Weighted clusters for the spin-1/2 Heisenberg model on the pendant-spin rutile net, J = (1, 1, 1, 1)

Spins 1/2 sit on the infinite rutile net with one extra site hanging from every site. Its 3D cell has twelve sites (A1, A2, B1 to B4, C1, C2, D1 to D4), and B1(1,−1,0) is B1 shifted by (1,−1,0) cells. Each cell's 18 bonds form four symmetry classes:
class 1, J₁ = 1: A1–B3, A1–B4, A2–B1(1,−1,0), A2–B2 (making three-site paths)
class 2, J₂ = 1: A1–B1, A1–B1(0,0,−1), A1–B2, A1–B2(0,0,−1), A2–B3(0,−1,0), A2–B3(0,−1,1), A2–B4(1,0,0), A2–B4(1,0,1) (making one-dimensional strands)
class 3, J₃ = 1: A1–C1, A2–C2 (to the pendant sites, making dimers)
class 4, J₄ = 1: B1–D1, B2–D2, B3–D3, B4–D4 (to the pendant sites, making dimers)
H = Σ J Sᵢ·Sⱼ counts each bond once, with ħ = 1. Bound the ground-state energy per site, e.

Bounds are rounded outwards (lower ones down, upper ones up), and a tiny safety margin can shift even round values. Unless stated otherwise, gaps and percentages come from the printed numbers.

Let c₁, c₂, c₃, c₄ be the means of ⟨S·S⟩ over each class. Then e = (1/3)c₁ + (2/3)c₂ + (1/6)c₃ + (1/3)c₄. Adding angular momenta shows 2c₁ + c₃ ≥ −5/4 on a three-arm star (A1, B3, B4, C1) and 2c₂ + c₄ ≥ −5/4 on a three-arm star (B1, A1, D1, A1(0,0,1)). Multiplying by 1/6 and 1/3 and summing gives e ≥ −0.6250.

Any state bounds e from above. These repeat a unit along the given cell vectors, perhaps with commuting or disjoint gates on top, so that interval arithmetic can evaluate them on the infinite lattice.
optimized unit | repeated by | e ≤
twelve unentangled spins | (1,0,0) (0,1,0) (0,0,1) | −0.375 + 10⁻⁶
twelve spins with 18 commuting gates exp(−iθSᶻSᶻ), one a bond, in local axes | (1,0,0) (0,1,0) (0,0,1) | −0.4839
two 12-site clusters | (1,0,0) (0,1,1) (0,1,−1) | −0.4685
one 16-site and one 8-site cluster joined by three 4-site gates | (1,0,0) (0,1,0) (0,0,2) | −0.4875

For Anderson's cluster bound, spread one cell's total couplings, 4 for c₁, 8 for c₂, 2 for c₃ and 4 for c₄, over the matching terms in a cluster, to make an operator W. Averaged over its symmetry copies, ⟨W⟩ = 12e in the ground state, so e ≥ λ/12 for its lowest eigenvalue λ. The weights can be tuned, and other terms added with weights that cancel over equivalent places, since neither changes that average. These are five of 38 clusters tried with tuned weights, each the best trade-off of bound and simplicity in its size range, except IV, picked as a weaker contrast:
I, a class-2 bond with six of its nine neighbours: A1, B1, B2, A1(0,0,1), C1, D1, B1(0,0,−1), A2(−1,1,0)
II, a class-2 bond with eight of its nine neighbours: A1, B1, B2, A1(0,0,1), C1, D1, B1(0,0,−1), A2(−1,1,0), B3, B4
III, a class-2 bond with its nine neighbours and two further sites: A1, B1, B2, A1(0,0,1), C1, D1, B1(0,0,−1), A2(−1,1,0), B3, B4, B2(0,0,−1), A1(0,0,−1), D1(0,0,−1)
IV, A1 with six of its seven neighbours and six further sites: A1, B3, B4, B1, B2, B1(0,0,−1), B2(0,0,−1), A1(0,0,1), A1(0,0,−1), D3, D4, C1(0,0,1), C1(0,0,−1)
V, a class-2 bond with its nine neighbours and five further sites: A1, B1, B2, A1(0,0,1), C1, D1, B1(0,0,−1), A2(−1,1,0), B3, B4, B2(0,0,−1), A1(0,0,−1), A2(−1,1,−1), B3(−1,0,0), B4(0,1,0), D1(0,0,−1)

The table has certified lower bounds on e, with the number of free weights in brackets. The gap is from a row's best bound to the best trial state's energy, relative to that energy's magnitude, 0.4875.
cluster | sites | bonds by class | equal weights | tuned weights | added pair terms | added four-site terms | gap | seconds
I | 8 | 1+5+1+1 | −0.6290 | −0.5744 (4) | −0.5740 (8) | −0.5739 (33) | 18% | 0.2
II | 10 | 3+5+1+1 | −0.5953 | −0.5494 (5) | −0.5441 (12) | −0.5437 (66) | 12% | 1
III | 13 | 3+8+1+2 | −0.6036 | −0.5394 (9) | −0.5285 (35) | not run | 8.4% | 6
IV | 13 | 2+8+2+2 | −0.6164 | −0.6124 (1) | none free | none free | 26% | 0.4
V | 16 | 4+12+1+2 | −0.6244 | −0.5359 (5) | −0.5215 (15) | not run | 7.0% | 25
On V, tuned weights close 65% of the gap from −0.6244 and added pair terms 11%. The 10 sites of II beat the 13 of IV by 0.0687.

Number the sites of III from 1 to 13. Each row's terms share its weight evenly.
for | terms | equal weight | mean in a ground state of that W | tuned weight
c₁ | 1–9, 1–10 | 8/3 | −0.335 | 2.32
c₁ | 2–8 | 4/3 | −0.365 | 1.68
c₂ | 1–2 | 1 | −0.174 | 2.99
c₂ | 1–3 | 1 | −0.193 | 1.02
c₂ | 1–7 | 1 | −0.128 | 1.55
c₂ | 1–11 | 1 | −0.179 | 0.98
c₂ | 2–4 | 1 | −0.201 | 1.47
c₂ | 3–4 | 1 | −0.652 | −0.08
c₂ | 7–12 | 1 | −0.189 | 0.14
c₂ | 11–12 | 1 | −0.665 | −0.07
c₃ | 1–5 | 2 | −0.477 | 2
c₄ | 2–6 | 2 | −0.571 | 3.42
c₄ | 7–13 | 2 | −0.694 | 0.58
Equal weights let c₂ be −0.665 on 11–12 but −0.128 on the equivalent 1–7. Tuning gives these two terms the weights −0.070 and 1.6, and both means become −0.280 in a mixture of the tuned W's lowest states. For total Sᶻ = 1/2, 3/2, 5/2, 7/2, 9/2, W's lowest levels are −6.4721, −6.4614, −6.3297, −6.0818, −5.6112, and no other sector goes below the least of them. With these rounded weights, interval Cholesky factorization proves W ≥ −6.4722, so e ≥ −0.5394.

That optimum still tells apart operators that the lattice makes equivalent. Added terms equalize the sets (a), (b) and (c) in turn, each the best of up to four tried, using six of the 26 further free weights.
set | added terms | mean just before its turn | weight
(a) | S·S on 2–12 | −0.152 | 0.35
(a) | S·S on 3–12 | −0.387 | −0.1
(a) | S·S on 4–7 | −0.223 | −0.11
(a) | S·S on 4–11 | −0.357 | −0.14
(b) | S·S on 2–7 | 0.148 | −0.41
(b) | S·S on 3–11 | 0.241 | 0.41
(c) | S·S on 4–9, 4–10 | −0.355 | −0.17
(c) | S·S on 7–8 | −0.235 | 0.28
(c) | S·S on 9–12, 10–12 | −0.331 | −0.11
The 13 earlier weights are now 2.44, 1.56, 2.63, 1.15, 1.54, 1.18, 1.32, −0.09, 0.33, −0.06, 2, 3.08, 0.92. With this rounding, W ≥ −6.3754, so e ≥ −0.5313, a gain of 0.0081. With unrounded weights, the three steps bring 54%, 30% and 16% of the gain. The table's −0.5285 comes from a separate certificate, with all 35 free weights tuned to seven decimals.

The best lower bound is the table's entry for V with added pair terms, whose certificate isn't printed. So −0.5215 ≤ e ≤ −0.4875, which is 0.1125 to 0.1465 below the unentangled state's −0.375. Quantum Monte Carlo on 1152 sites at temperature 1/40 gives an uncertified −0.4953 ± 0.0001, 77% of the way from the lower bound to the upper.
uncertified mean | optimum of cluster V | best trial state | difference × coefficient in e
c₁ | −0.2831 | −0.2295 | 0.0179
c₂ | −0.2691 | −0.2581 | 0.0073
c₃ | −0.4049 | −0.3943 | 0.0018
c₄ | −0.5404 | −0.5196 | 0.0069
The last column adds up to 0.0339, which differs from cluster V's gap of 0.0340 owing to rounding.

Retuning cluster III, without added terms, at other values of J₂ gives these bounds, beside its uncertified means:
J₂ | e ≥ | c₁ | c₂ | c₃ | c₄
0.25 | −0.4325 | −0.29 | −0.13 | −0.59 | −0.65
0.5 | −0.4590 | −0.31 | −0.19 | −0.53 | −0.62
0.75 | −0.4955 | −0.31 | −0.24 | −0.47 | −0.58
1.25 | −0.5879 | −0.29 | −0.30 | −0.37 | −0.53
1.5 | −0.6395 | −0.28 | −0.32 | −0.34 | −0.52
2 | −0.7480 | −0.27 | −0.33 | −0.29 | −0.50
Used as a trial state at another J₂, the original ground state has energy e + ((2/3)c₂)(J₂ − 1), which can't be below that row's bound. Since e ≤ −0.4875, J₂ = 2 gives c₂ ≥ (−0.7480 + 0.4875)/(2/3) ≥ −0.391 and J₂ = 0.25 gives c₂ ≤ (−0.4325 + 0.4875)/(−0.5) ≤ −0.110.